Consistent marginals for the spin-½ Heisenberg twisted AB₂ chain

Each cell n ∈ ℤ has spins aₙ, bₙ and cₙ of length ½ (ħ = 1), and

H = Σₙ [aₙ·bₙ + cₙ·aₙ₊₁ + 1.5 (aₙ·cₙ + bₙ·aₙ₊₁)].

Bound the ground-state energy per cell, e, by requiring a cluster's density matrix to look translation invariant.

Gaps and percentages come from the printed, rounded numbers, unless stated otherwise.

On the consecutive sites b₁, c₁, a₂, b₂, c₂, a₃, b₃ (written b₁…b₃), sharing each term equally among its copies gives

K = (1/2) (a₂·b₂ + a₃·b₃ + c₁·a₂ + c₂·a₃) + (3/2) a₂·c₂ + (3/4) (b₁·a₂ + b₂·a₃),

whose translates add up to H. The sectors of K begin at −1.947 for total spin ½ (14 multiplets), −2.051 for 3/2 (14), −1.004 for 5/2 (6) and 1.25 for 7/2 (1). So e ≥ −2.051 (bounds are verified and rounded outwards). Averaged over translations, the true state has the same reduced density matrix (marginal) on b₁…b₂ and b₂…b₃, and minimizing ⟨K⟩ under that condition raises the bound to −1.890. To see what matters, each row below requires one more operator to have the same mean on all its copies in the cluster. Each was picked for its gain and simplicity, from up to 13 tried at that step.

operator | copies' means in the previous optimal density matrix | e ≥ | part of the full gain so far | lost if only this row is dropped (from unrounded values)
bₙ·aₙ₊₁ | −0.30, −0.56 | −2.006 | 28% | 88%
aₙ·bₙ | −0.24, −0.50 | −1.961 | 56% | 64%
cₙ·aₙ₊₁ | −0.22, −0.42 | −1.905 | 91% | 41%
cₙ·bₙ₊₁ | 0.248, 0.208 | −1.892 | 99% | 8%

The multipliers of these conditions add terms that cancel between translates. Rounded, they give the certificate

K′ = a₂·b₂ + c₁·a₂ + 1.5 a₂·c₂ + 1.5 b₁·a₂ + 0.4 c₁·b₂ − 0.4 c₂·b₃.

The cluster also holds a₃, which this operator leaves free but the sectors count. The sectors of K′ begin at −1.872 for total spin ½, −1.8923 for 3/2, −1.8923 for 5/2 and 1.25 for 7/2. The lowest is a root of 320λ⁴ − 288λ³ − 948λ² + 1214λ − 363. So e ≥ −1.893. The last row's −1.892 uses the multipliers before rounding, and the full −1.890 uses all the conditions, in separate certificates.

Matrix-product states of bond dimension χ give e ≤ −1.639 (χ = 2), −1.8523 (χ = 4) and −1.8526 (χ = 8 to 32). The best product state found has −1.2500, so the correlation energy is about 0.6026. The table's three lower bounds impose no condition, equal means for the terms of H, and equal marginals. The gap from the third to −1.8526 is given relative to the correlation energy.

best cluster tried of each length | states | no condition | terms of H | marginals | gap | time
a₁…a₂ | 16 | −2.573 | −2.573 | −2.573 | 120% | 0.03 s
b₁…c₂ | 32 | −1.906 | −1.906 | −1.906 | 8.9% | 0.02 s
a₁…c₂ | 64 | −2.081 | −1.905 | −1.903 | 8.4% | 0.07 s
b₁…b₃ | 128 | −2.051 | −1.905 | −1.890 | 6.2% | 0.05 s
b₁…c₃ | 256 | −1.881 | −1.879 | −1.872 | 3.2% | 0.07 s
a₁…c₃ | 512 | −1.992 | −1.877 | −1.8612 | 1.4% | 0.2 s
b₁…b₄ | 1024 | −1.967 | −1.877 | −1.8562 | 0.60% | 0.3 s
b₁…c₄ | 2048 | −1.872 | −1.868 | −1.8547 | 0.35% | 1 s
a₁…c₄ | 4096 | −1.952 | −1.867 | −1.8545 | 0.32% | 8 s

Hence −1.8545 ≤ e ≤ −1.8526. The lower bound comes from the marginals on a₁…c₄, by a separate certificate that is not printed. On a₁…c₄, operators outside H close 87% of the gap left at −1.867.

uncertified mean | optimum on 7 spins | on 12 | trial state
aₙ·bₙ | −0.297 | −0.289 | −0.288
cₙ·aₙ₊₁ | −0.298 | −0.289 | −0.288
aₙ·cₙ | −0.416 | −0.425 | −0.426
bₙ·aₙ₊₁ | −0.447 | −0.425 | −0.426
cₙ·bₙ₊₁ | 0.220 | 0.192 | 0.188

With coefficient g on O = aₙ·cₙ + bₙ·aₙ₊₁, equal marginals within b₁…b₄ and freshly optimized trial states with χ ≤ 16 give:

g | e ≥ | e ≤ | product state | gap | ⟨O⟩ at the optimum | in the trial state
0.375 | −1.09411 | −1.09351 | −0.68750 | 0.15% | −0.392 | −0.388
0.75 | −1.2876 | −1.2849 | −0.8750 | 0.66% | −0.624 | −0.620
1.5 | −1.8562 | −1.8526 | −1.2500 | 0.60% | −0.850 | −0.851
2.25 | −2.5274 | −2.5248 | −1.6250 | 0.29% | −0.927 | −0.928
3 | −3.2357 | −3.2339 | −2.0000 | 0.15% | −0.958 | −0.959